From DQG towards DQG+T1+T2, one inequality at a time: MgSH, (5e, 5o)

The model geometry is Cs, with these bond lengths in Å: Mg–S 2.35; S–H 1.35. Angle: H–S–Mg 92°. H is the Coulomb Hamiltonian of 5 electrons in the 5 natural orbitals of a ²A′ CASSCF/cc-pVTZ solution, with 12 inner orbitals (10 a′, 2 a″) kept full. This finite model is defined by its integrals in double precision, and its lower bounds say nothing about the continuum.

Orbitals (Cs labels; main atomic weights; outer means beyond the valence shells):
1 (a″): S 3pπ
2 (a′): on S; S 3p 81%, S 3s 9%
3 (a′): on Mg; Mg 3s 73%, Mg 3p 19%
4 (a″), 5 (a′): outer S d

The determinant Φ with occupations |22100⟩ and unpaired spins up lies at −597.7777 hartree. E is H's lowest doublet eigenvalue, in millihartree (mEh) from there, and −E will be called the correlation energy. Starting from the DQG lower bound, how much does each short violated inequality of type T1 or T2 buy?

Energy bounds are rounded outwards (lower ones down, upper ones up). The gaps and percentages that follow come from the printed numbers.

⟨H⟩ is linear in the one- and two-electron density matrices (the moments), so its minimum under conditions that every state obeys is a lower bound, here certified in interval arithmetic. The minimizing moments are called the optimum. With annihilators a, occupations n = a†a and their total N, ⟨B†B⟩ ≥ 0 for any linear combination B of monomials aa (D), a†a† (Q) or a†a (G). For aaa (T1) or a†aa (T2), the three-electron terms cancel in ⟨B†B + BB†⟩ ≥ 0. With S_z = S = 1/2, the sum rules are ⟨X(N↑ − 3)⟩ = ⟨X(N↓ − 2)⟩ = ⟨XS₊⟩ = 0 for X = 1 or a†a.

Full CI (39 ²A′ functions) gives a state Ψ with the leading weights |22100⟩ 0.979, |11111⟩ 0.0079, |20102⟩ 0.0045, |02120⟩ 0.0031, |20120⟩ 0.0029, |02102⟩ 0.0011 and occupations 1.983, 1.975, 1.000, 0.021, 0.021. Ψ proves E ≤ −29.4686 and is numerically exact, so a lower bound's gap to that is its own slack. DQG gives E ≥ −30.102, a gap of 2.1% of the correlation energy, and DQG+T1+T2 gives E ≥ −29.4742 (0.019%, in 1 s). Each step below finds a few monomials that expose a violation in the last optimum, imposes the condition on all their combinations (a small block of its matrix), and minimizes again. Progress is given as a share of the way from DQG to DQG+T1+T2. Moments are uncertified, and those of the DQG optimum include the occupations 1.981, 1.975, 1.001, 0.022, 0.022.

Step 1. The optimum violates T2 on orbitals 1 [S 3pπ], 2 [on S] and 4, 5 [outer S d]. Take B₁ = a†₁↑a₂↓a₁↓ and B₂ = a†₅↑a₄↓a₁↓ (braces are anticommutators).
rounded mean of | Ψ | DQG
{B₁†, B₁} = (1−n₁↑)n₁↓n₂↓ + n₁↑(1−n₁↓)(1−n₂↓) = n₁↑ − n₁↑n₁↓ − n₁↑n₂↓ + n₁↓n₂↓ | 0.0053 | 0.0066
{B₂†, B₂} = n₁↓n₄↓(1−n₅↑) + (1−n₁↓)(1−n₄↓)n₅↑ | 0.0041 | 0.0019
{B₁†, B₂} = [n₁↓ + (1−n₁↓)]a†₂↓a†₅↑a₄↓a₁↑ = a†₂↓a†₅↑a₄↓a₁↑ | 0.0045 | 0.0056
In the last column the cross term's size exceeds the Cauchy–Schwarz limit √(0.0066×0.0019) = 0.0035. For B = B₁ − B₂, ⟨B†B + BB†⟩ = 0.0066 + 0.0019 − 2×0.0056 = −0.0027, against 0.0004 in Ψ. Then E ≥ −30.058, up by 0.044, and 7.0% of the way.

Step 2. The optimum violates T2 on orbitals 1 [S 3pπ], 2 [on S] and 4, 5 [outer S d]. Take B₁ = a†₂↓a₄↓a₁↓ and B₂ = a†₄↑a₅↑a₄↓.
rounded mean of | Ψ | after step 1
{B₁†, B₁} = n₁↓(1−n₂↓)n₄↓ + (1−n₁↓)n₂↓(1−n₄↓) = n₂↓ − n₁↓n₂↓ + n₁↓n₄↓ − n₂↓n₄↓ | 0.0045 | 0.0029
{B₂†, B₂} = (1−n₄↑)n₄↓n₅↑ + n₄↑(1−n₄↓)(1−n₅↑) | 0.0032 | 0.0020
{B₁†, B₂} = −[n₄↓ + (1−n₄↓)]a†₁↓a†₄↑a₅↑a₂↓ = −a†₁↓a†₄↑a₅↑a₂↓ | 0.0032 | 0.0043
In the last column the cross term's size exceeds the Cauchy–Schwarz limit √(0.0029×0.0020) = 0.0024. For B = B₁ − B₂, ⟨B†B + BB†⟩ = 0.0029 + 0.0020 − 2×0.0043 = −0.0037, against 0.0013 in Ψ. Then E ≥ −30.005, up by 0.053, and 15% of the way.

Step 3. The optimum violates T1 on orbitals 1 [S 3pπ], 2 [on S] and 4, 5 [outer S d]. Take B₁ = a₅↓a₂↑a₁↑ and B₂ = a₄↑a₁↓a₁↑.
rounded mean of | Ψ | after step 2
{B₁†, B₁} = n₁↑n₂↑n₅↓ + (1−n₁↑)(1−n₂↑)(1−n₅↓) = 1 − n₁↑ − n₂↑ − n₅↓ + n₁↑n₂↑ + n₁↑n₅↓ + n₂↑n₅↓ | 0.0052 | 0.0047
{B₂†, B₂} = n₁↑n₁↓n₄↑ + (1−n₁↑)(1−n₁↓)(1−n₄↑) | 0.0041 | 0.0024
{B₁†, B₂} = [n₁↑ + (1−n₁↑)]a†₂↑a†₅↓a₄↑a₁↓ = a†₂↑a†₅↓a₄↑a₁↓ | 0.0043 | 0.0046
In the last column the cross term's size exceeds the Cauchy–Schwarz limit √(0.0047×0.0024) = 0.0034. For B = B₁ − B₂, ⟨B†B + BB†⟩ = 0.0047 + 0.0024 − 2×0.0046 = −0.0021, against 0.0007 in Ψ. Then E ≥ −29.966, up by 0.039, and 22% of the way.

Step 4. The optimum violates T1 on orbitals 1 [S 3pπ], 2 [on S] and 4, 5 [outer S d]. Take B₁ = a₅↓a₅↑a₂↓ and B₂ = a₅↓a₄↑a₁↓.
rounded mean of | Ψ | after step 3
{B₁†, B₁} = n₂↓n₅↑n₅↓ + (1−n₂↓)(1−n₅↑)(1−n₅↓) = 1 − n₂↓ − n₅↑ − n₅↓ + n₂↓n₅↑ + n₂↓n₅↓ + n₅↑n₅↓ | 0.0044 | 0.0036
{B₂†, B₂} = n₁↓n₄↑n₅↓ + (1−n₁↓)(1−n₄↑)(1−n₅↓) | 0.0027 | 0.0028
{B₁†, B₂} = [n₅↓ + (1−n₅↓)]a†₂↓a†₅↑a₄↑a₁↓ = a†₂↓a†₅↑a₄↑a₁↓ | −0.0032 | −0.0040
In the last column the cross term's size exceeds the Cauchy–Schwarz limit √(0.0036×0.0028) = 0.0032. For B = B₁ + B₂, ⟨B†B + BB†⟩ = 0.0036 + 0.0028 − 2×0.0040 = −0.0016, against 0.0007 in Ψ. Then E ≥ −29.927, up by 0.039, and 28% of the way.

Step 5. The optimum violates T2 on orbitals 1 [S 3pπ], 2 [on S] and 4, 5 [outer S d]. Take B₁ = a†₁↓a₅↑a₂↑ and B₂ = a†₂↓a₄↑a₂↑.
rounded mean of | Ψ | after step 4
{B₁†, B₁} = (1−n₁↓)n₂↑n₅↑ + n₁↓(1−n₂↑)(1−n₅↑) = n₁↓ − n₁↓n₂↑ − n₁↓n₅↑ + n₂↑n₅↑ | 0.0041 | 0.0039
{B₂†, B₂} = n₂↑(1−n₂↓)n₄↑ + (1−n₂↑)n₂↓(1−n₄↑) | 0.0029 | 0.0031
{B₁†, B₂} = −[n₂↑ + (1−n₂↑)]a†₂↓a†₅↑a₄↑a₁↓ = −a†₂↓a†₅↑a₄↑a₁↓ | 0.0032 | 0.0040
In the last column the cross term's size exceeds the Cauchy–Schwarz limit √(0.0039×0.0031) = 0.0035. For B = B₁ − B₂, ⟨B†B + BB†⟩ = 0.0039 + 0.0031 − 2×0.0040 = −0.0010, against 0.0006 in Ψ. Then E ≥ −29.901, up by 0.026, and 32% of the way.

Step 6. The optimum violates T2 on orbitals 1 [S 3pπ], 2 [on S] and 4, 5 [outer S d]. Take B₁ = a†₄↑a₅↓a₂↓ and B₂ = a†₄↑a₄↓a₁↓.
rounded mean of | Ψ | after step 5
{B₁†, B₁} = n₂↓(1−n₄↑)n₅↓ + (1−n₂↓)n₄↑(1−n₅↓) = n₄↑ − n₂↓n₄↑ + n₂↓n₅↓ − n₄↑n₅↓ | 0.0043 | 0.0045
{B₂†, B₂} = n₁↓(1−n₄↑)n₄↓ + (1−n₁↓)n₄↑(1−n₄↓) | 0.0004 | 0.0000
{B₁†, B₂} = [(1−n₄↑) + n₄↑]a†₂↓a†₅↓a₄↓a₁↓ = a†₂↓a†₅↓a₄↓a₁↓ | 0.0013 | 0.0013
In the last column B₂ has a mean square of about zero, which by Cauchy–Schwarz leaves no room for such a cross term. For B = B₁ − 3B₂, ⟨B†B + BB†⟩ = 0.0045 + 9×0.0000 − 6×0.0013 = −0.0033, against 0.0001 in Ψ. Then E ≥ −29.895, up by 0.006, and 33% of the way.

Step 7. The optimum violates T1 on orbitals 1 [S 3pπ], 2 [on S] and 4, 5 [outer S d]. Take B₁ = a₅↑a₄↑a₂↓ and B₂ = a₄↓a₄↑a₁↑.
rounded mean of | Ψ | after step 6
{B₁†, B₁} = n₂↓n₄↑n₅↑ + (1−n₂↓)(1−n₄↑)(1−n₅↑) = 1 − n₂↓ − n₄↑ − n₅↑ + n₂↓n₄↑ + n₂↓n₅↑ + n₄↑n₅↑ | 0.00531 | 0.00547
{B₂†, B₂} = n₁↑n₄↑n₄↓ + (1−n₁↑)(1−n₄↑)(1−n₄↓) | 0.00406 | 0.00389
{B₁†, B₂} = [n₄↑ + (1−n₄↑)]a†₂↓a†₅↑a₄↓a₁↑ = a†₂↓a†₅↑a₄↓a₁↑ | 0.00448 | 0.00492
In the last column the cross term's size exceeds the Cauchy–Schwarz limit √(0.00547×0.00389) = 0.00461. For B = B₁ − B₂, ⟨B†B + BB†⟩ = 0.00547 + 0.00389 − 2×0.00492 = −0.00048, against 0.00041 in Ψ. Then E ≥ −29.887, up by 0.008, and 34% of the way.

Step 8. The optimum violates T1 on orbitals 1 [S 3pπ], 2 [on S] and 4, 5 [outer S d]. Take B₁ = a₅↓a₁↓a₁↑ and B₂ = a₄↓a₂↑a₁↓.
rounded mean of | Ψ | after step 7
{B₁†, B₁} = n₁↑n₁↓n₅↓ + (1−n₁↑)(1−n₁↓)(1−n₅↓) = 1 − n₁↑ − n₁↓ − n₅↓ + n₁↑n₁↓ + n₁↑n₅↓ + n₁↓n₅↓ | 0.00787 | 0.00721
{B₂†, B₂} = n₁↓n₂↑n₄↓ + (1−n₁↓)(1−n₂↑)(1−n₄↓) | 0.00051 | 0.00018
{B₁†, B₂} = −[n₁↓ + (1−n₁↓)]a†₁↑a†₅↓a₄↓a₂↑ = −a†₁↑a†₅↓a₄↓a₂↑ | −0.00180 | −0.00172
In the last column the cross term's size exceeds the Cauchy–Schwarz limit √(0.00721×0.00018) = 0.00114. For B = B₁ + 3B₂, ⟨B†B + BB†⟩ = 0.00721 + 9×0.00018 − 6×0.00172 = −0.00149, against 0.00166 in Ψ. Then E ≥ −29.885, up by 0.002, and 35% of the way.

Some later steps, taken in the same way:
step | type | the block's lowest eigenvalue | E ≥ | of the way | gap over −E
10 | T1 | −0.00028 | −29.869 | 37% | 1.4%
15 | T2 | −0.00012 | −29.828 | 44% | 1.2%
20 | T1 | −0.00013 | −29.807 | 47% | 1.1%
30 | T1 | −0.000035 | −29.760 | 54% | 0.99%
40 | T2 | −0.000044 | −29.736 | 58% | 0.91%

At step 10, withdrawing the block of step 1, 2, 3, 4, 5, 6, 7 or 8 would cost under 0.001, under 0.001, under 0.001, under 0.001, 0.025, 0.001, 0.002 or under 0.001 mEh. After step 40, the whole matrices still have an eigenvalue of −0.00036 in T1 and −0.00058 in T2.